A Landau-level droplet of eight bosons at L = 19 with Gaussian repulsion: bounds from smaller clusters

Eight bosons in the plane are restricted to one Landau level, with orbitals of angular momentum 0, 1, 2, … and total angular momentum L = 19, which leaves 352 states. A pair of relative angular momentum m (even) has the energy V_m = (1/2)^m, as for a Gaussian potential in the lowest level. Bound the least interaction energy E.

Bounds are rounded outwards (lower ones down, upper ones up), the certificate's constant down, and the first term of each S(x) up. Gaps come from the printed numbers.

The energy is Σ V_m n_m, where n_m ≥ 0 is the mean number of pairs with that m, so conditions on the n_m bound it from below. The m of the 28 pairs sum to 8/2 times the part of L that isn't in the centre of mass, so Σ m n_m ≤ 8·19/2 = 76, a mean m ≤ 19/7. The optimum, on the convex hull of V_m, is n₂ = 18 and n₄ = 10, with V₂ = 0.25 and V₄ = 1/16, so E ≥ 18·0.25 + 10·(1/16) → 5.12.

The guiding-centre structure factor at wave number √x is a mean square. Averaged over directions, that says S(x) = 4 exp(x/2) + Σ n_m L_m(x) ≥ 0, with Laguerre's L_m. With the first term rounded up, that optimum has S(1.2) ≈ 7.29 + 18·(−0.680) + 10·(−0.546) ≈ −10.4. Imposing it at 19 points up to x = 5 gives 8.38, at n₀ ≈ 4.67, n₂ ≈ 13.16, n₄ ≈ 5.66 and n₆ ≈ 4.51 (rounded afterwards). The rounded certificate is V_m ≥ 0.6778 − 0.109 m + 0.0488 L_m(1) + 0.273 L_m(1.2) for m = 0, 2, …, 18, so E ≥ 28·0.6778 − 0.109·76 − 0.0488·6.6 − 0.273·7.29 ≥ 8.38.

Clusters give another bound. Let e_k(M) be the least energy of k particles with angular momentum M. Any k of the eight have the same energy per pair as the whole, and a mean internal M ≤ 19(k − 1)/7, so the lower convex hull of e_k over all M ≤ 19 bounds that energy. Only M near the mean are listed, but the hull also takes in the others, bounded by diagonalization or by the hull for k − 1.
k = 3, mean M ≤ 38/7: for M = 1 to 10, e₃ ≥ 3, 1.875, 1.3125, 1.3125, 1.1367, 0.5093, 0.5093, 0.4545, 0.2174, 0.2174. The one internal state at M = 3 has (3 V₀ + 9 V₂)/4. The hull rests on M = 3 and 6, so E ≥ (28/3)·[(4/21)·1.3125 + (17/21)·0.5093] ≥ 6.18.
k = 4, mean M ≤ 57/7: for M = 4 to 13, e₄ ≥ 3, 2.9999, 2.3179, 2.1029, 1.6146, 1.6146, 1.5104, 1.3657, 0.7952, 0.7952. The hull rests on M = 8 and 12, so E ≥ (28/6)·[(27/28)·1.6146 + (1/28)·0.7952] ≥ 7.39.
k = 5, mean M ≤ 76/7: for M = 6 to 15, e₅ ≥ 5.1561, 4.7401, 3.9167, 3.6847, 3.2006, 3.2006, 2.661, 2.5401, 2.3853, 1.9481. The hull rests on M = 10 and 12, so E ≥ (28/10)·[(4/7)·3.2006 + (3/7)·2.661] ≥ 8.31.
k = 6, mean M ≤ 95/7: for M = 9 to 18, e₆ ≥ 6.6858, 6.0822, 5.8843, 5.1822, 5.1822, 4.6537, 4.2046, 4.024, 3.9121, 3.51. The hull rests on M = 12 and 15, so E ≥ (28/15)·[(10/21)·5.1822 + (11/21)·4.2046] ≥ 8.71.
k = 7, mean M ≤ 114/7: for M = 12 to 19, e₇ ≥ 8.694, 8.4692, 7.6646, 7.3585, 7.1983, 6.7238, 6.1281, 5.9331. The hull rests on M = 14 and 18, so E ≥ (28/21)·[(3/7)·7.6646 + (4/7)·6.1281] ≥ 9.04.

From above, the best single configuration, in the orbitals 0³ 3⁴ 7¹ (exponents are occupations), has n₀, n₂, …, n₁₄ ≈ 8.86, 11.30, 3.64, 3.08, 0.19, 0.94, 0, 0 and, from all its unrounded n_m, E ≤ 11.97. Diagonalization gives 6.42, 10.19, 7.88, 2.16, 1.18, 0.16, 0.01, 0.0002 and E ≤ 9.50.
bound | largest matrix | E ≥ | gap/9.50 | time
pairs | 1 | 5.12 | 46% | –
pairs and S(x) | 1 | 8.38 | 12% | 3 ms
k = 3 | 14 | 6.18 | 35% | 10 ms
k = 4 | 39 | 7.39 | 22% | 8 ms
k = 5 | 164 | 8.31 | 13% | 30 ms
k = 6 | 235 | 8.71 | 8.3% | 40 ms
k = 7 | 300 | 9.04 | 4.8% | 40 ms

For L = 16 to 21, the best of these methods, rerun at each L, put E in [10.41, 10.62], [9.98, 10.43], [9.48, 9.74], [9.04, 9.50], [8.60, 8.96], [8.17, 8.49]. So it falls strictly on reaching L = 18, 20 and 21, where the lowest state can't be a centre-of-mass excitation.